4 + 8 unequal charges on the sphere S² with the Gaussian core exp(−3r²)

12 classical particles lie on the unit sphere in ℝ³: 4 of kind A with charge q = 1 and 8 of kind B with charge q = 10. A pair at chord distance r has the energy qq′ times exp(−3r²). Enclose the lowest total energy E₀.

Bounds are rounded outwards (lower ones down, upper ones up). Unless stated otherwise, gaps come from the printed bounds.

With t = x·y = 1 − r²/2, two unit charges have f(t) = exp(6t − 6). The zonal polynomials of S² are P₁ = t, P₂ = (3t² − 1)/2, P₃ = (5t³ − 3t)/2, P₄ = (35t⁴ − 30t² + 3)/8, … By the addition theorem, Σ_ij z_i z_j P_k(t_ij) ≥ 0 for any weights z.

First take z = q. Then any h = Σ c_k P_k ≤ f with c₁, c₂, … ≥ 0 gives E₀ ≥ [7056c₀ − 804h(1)]/2, as Σq = 84 and Σq² = 804. That is the Delsarte–Yudin problem for M = 588/67 ≈ 8.776 equal particles. If their low multipoles vanished, a particle's partners would have Σ t^j = M⟨t^j⟩ − 1, with the uniform average ⟨t^j⟩, that is −1, 1.9254, −1, 0.7552, … The best h of degree m touches f at the nodes t of their Gauss or Radau rule, with weights w, and proves 402 Σ w f. The table uses the unrounded t and w.
m | t (w) | f(t) | lower bound
1 | −0.129 (7.78) | 0.001146 | 3.5
2 | −1 (1.81), 0.137 (5.96) | 6.144×10⁻⁶, 0.005625 | 13.4
3 | −0.697 (3.24), 0.278 (4.53) | 3.789×10⁻⁵, 0.01315 | 24.00

A single h touches f at the same t for all pairs, whatever their charges. Instead give pairs of the kinds a and b their own h_ab = c_ab + Σ G_k[a, b] P_k ≤ f. If the matrices G_k are positive semidefinite, each multipole term T_k = ½ Σ_ij q_i q_j G_k[a_i, a_j] P_k(t_ij) is nonnegative, and E is a constant plus Σ_pairs qq′(f − h_ab) + Σ T_k. A certificate of degree 4, checked in interval arithmetic, is
h_AA = 0.003376 + 0.22662 P₁ + 0.26963 P₂ + 0.22982 P₃ + 0.18344 P₄
h_AB = 0.047427 + 0.11712 P₁ + 0.12103 P₂ + 0.07709 P₃ + 0.02575 P₄
h_BB = 0.02615 + 0.06053 P₁ + 0.05433 P₂ + 0.02586 P₃ + 0.00362 P₄
The G_k pass an exact positivity test, with determinants 2.1×10⁻⁷, 7.4×10⁻⁷, 2.8×10⁻⁷, 9.9×10⁻⁷. The constant is qq′c_ab for each pair, less ½q² Σ_k G_k[a, a] for each particle:
E₀ ≥ 6 × 0.003376 + 320 × 0.047427 + 2800 × 0.02615 − 2 × 0.90951 − 400 × 0.14434 = 28.861876.

Semidefinite programs give the best certificates. The middle columns are the dual optimum's nearest shell with at least 0.05 partners, as t (partners), and are uncertified.
degree | A around A | A around B | B around B | lower bound | seconds
1 | 0.08 (3) | −0.03 (4) | −0.14 (7) | 3.6 | 0.09
2 | 0.448 (3) | 0.283 (2.93) | 0.119 (5.4) | 14.3 | 0.1
4 | 0.878 (2.67) | 0.482 (1.8) | 0.263 (4.13) | 28.867 | 0.2
5 | 0.878 (2.67) | 0.482 (1.8) | 0.263 (4.13) | 28.867 | 0.2
9 | 1 (0.84) | 0.489 (1.98) | 0.267 (4) | 29.5196 | 0.4
16 | 1 (0.84) | 0.489 (1.98) | 0.267 (4) | 29.5196 | 0.7

The best of 800 numerical descents has its nearest pairs in these ranges (up to four in a row).
pairs | t (partners) | energy of all such pairs
A around A | 1 (1), −1 (2) | 2.0000
A around B | 0.5 (2), −0.5 (2) | 8.2130
B around B | 0.27 to 0.25 (4), −0.49 (1), −0.78 (2) | 19.3707
So 29.5196 ≤ E₀ ≤ 29.5837. Relative to the upper bound, the gap is 19% with a single h of degree 3, and with matrices 88% at degree 1, 52% at 2, 2.4% at 4, 2.4% at 5, 0.22% at 9 and 0.22% at 16.

From unrounded values, the last gap comes from T₇ (58%), f − h on BB pairs (17%), f − h on AB pairs (13%), T₆ (7%) and other terms, each no larger (5% in all). In the degree-16 certificate, the top eigenvectors of G₁, G₂, …, times the charges, weight a B 5.04, 4.36, 3.42, 1.68 times as much as an A, against the charge ratio 10.